Ground state of 27 particles with the logarithmic repulsion −ln r on a cone

27 identical classical particles lie on the cone z = ρ, ρ ≤ 1 (ρ is the distance from the z axis). Each of the 351 pairs adds v = −ln r, with r the straight-line distance. Enclose the lowest energy E₀ over all configurations.

Bounds, including the cost of any other n, are rounded outwards (lower ones down, upper ones up). Gaps come from the printed bounds.

The tangent in r² at r = 1.44 gives v ≥ 0.13535 − 0.24113r² (rounded outwards). All points lie in a ball of squared radius 1, so Σ_pairs r² ≤ 729, and E₀ ≥ −128.3. A regular 27-gon at ρ = 1 has the distances 0.232, 0.461, 0.684, 0.898, 1.099, 1.286, 1.455, 1.604, 1.732, 1.836, 1.916, 1.97, 1.997. Unrounded, they give v = 1.46, 0.774, 0.380, 0.108, −0.0944, −0.251, −0.375, −0.473, −0.549, −0.608, −0.650, −0.678, −0.691, so E₀ ≤ −44.4.

The best of 600 numerical descents (point group C2), with its particles grouped by place on the meridian, and with distances and energies from the unrounded positions:
particles | ρ | z | azimuths φ (°) | nearest r | Σv within
1 | 0 | 0 | – | 0.191 | 0
2 | 0.135 | 0.135 | 153 333 | 0.191 | 1.3075
24 | 1 | 1 | 0 15 30 45 60 75 90 105 120 135 150 165 180 195 210 225 240 255 270 285 300 315 330 345 | 0.261 | −38.1366
Pairs between rows add 3.3081 (1 with 2), −8.3178 (1 with 3), −13.5084 (2 with 3). The total, verified and rounded up, gives E₀ ≤ −55.347.

Let K(x, x′) = Σ_m K_m(s, s′) cos m(φ − φ′), s being the place on the meridian. If each K_m is a positive semidefinite form in a few functions of s, then Σ_ij K, with i = j included, is a sum of squares. Subtracting it and sharing the one-body terms among the pairs gives E₀ ≥ 351 min [v − 2K(x, x′) + W(x) + W(x′)] with W = −K(x, x)/26. With functions adapted to the trial configuration above, a semidefinite program picks K at sampled positions, and the minimum is then bounded rigorously on small cells that cover all positions. Its dual, the relaxed optimum, is a pair distribution that no configuration need have. The table gives its (uncertified) particle count and mean z in zones cut midway between the rows above. Gaps are relative to 27a|v′(a)| = 27.0, with a = 0.261 the median nearest distance.
functions for m = 0, 1, … | relaxed optimum | lower bound | gap | seconds
4 2 2 1 1 | 2.37 at ≈0, 0.37 at 0.31, 24.26 at 1 | −73.0 | 65% | 4.2
5 3 3 2 2 1 1 1 | 2.19 at ≈0, 0.86 at 0.33, 23.95 at 1 | −61.98 | 25% | 4.3
7 5 4 4 3 3 2 2 1 1 1 1 | 1.56 at ≈0, 1.36 at 0.17, 24.08 at 1 | −57.05 | 6.3% | 5.3
10 8 7 6 6 5 4 4 3 3 2 2 2 1 1 1 1 | 1.25 at ≈0, 1.79 at 0.15, 23.96 at 1 | −55.646 | 1.1% | 8.5
13 10 10 9 8 7 7 6 6 5 5 4 4 3 3 2 2 1 1 1 1 1 1 | 1.24 at ≈0, 1.85 at 0.15, 23.91 at 1 | −55.447 | 0.37% | 15

A harmonic costs nothing on a thin ring where its own sum vanishes. On the trial's largest row, the unrounded angles give Σ_ij cos m(φ − φ′) = 0, 0.0002, 0, 7×10⁻⁹, 0, 0, 0, 0, 0, 0, 0, 0, 0, 0 for m = 1 to 14. Of the best kernel's gap of 0.100 (with shares from unrounded values), 23% is the trial's Σ_ij K, led by m = 0 (23%). Passing from sampled positions to whole cells loses 62%, and the rest is pairs above the minimum.

The number n of particles with z < 0.5625 is 3 in the trial and 3.09 in the best kernel's relaxed optimum. Once n is fixed, pairs with two, one or no particles there can have separate minima. For n = 3 a new kernel gives 3 × (−0.266858) + 72 × (−0.15138) + 276 × (−0.158313) ≥ −55.395. One more kernel is made for n = 0 to 2 together and one for n = 4 to 27 together (48 s in all), and each n takes the best bound from any kernel, the earlier ones included:
n | E, at least
0 | −53.374
1 | −53.163
2 | −54.456
3 | −55.395
4 | −54.716
5 | −53.291
6 to 27 | −51.775
Every ground state thus has n = 3, and any other n costs at least 0.63 more. In all, −55.395 ≤ E₀ ≤ −55.347, a gap of 0.18% against the tangent's 270%.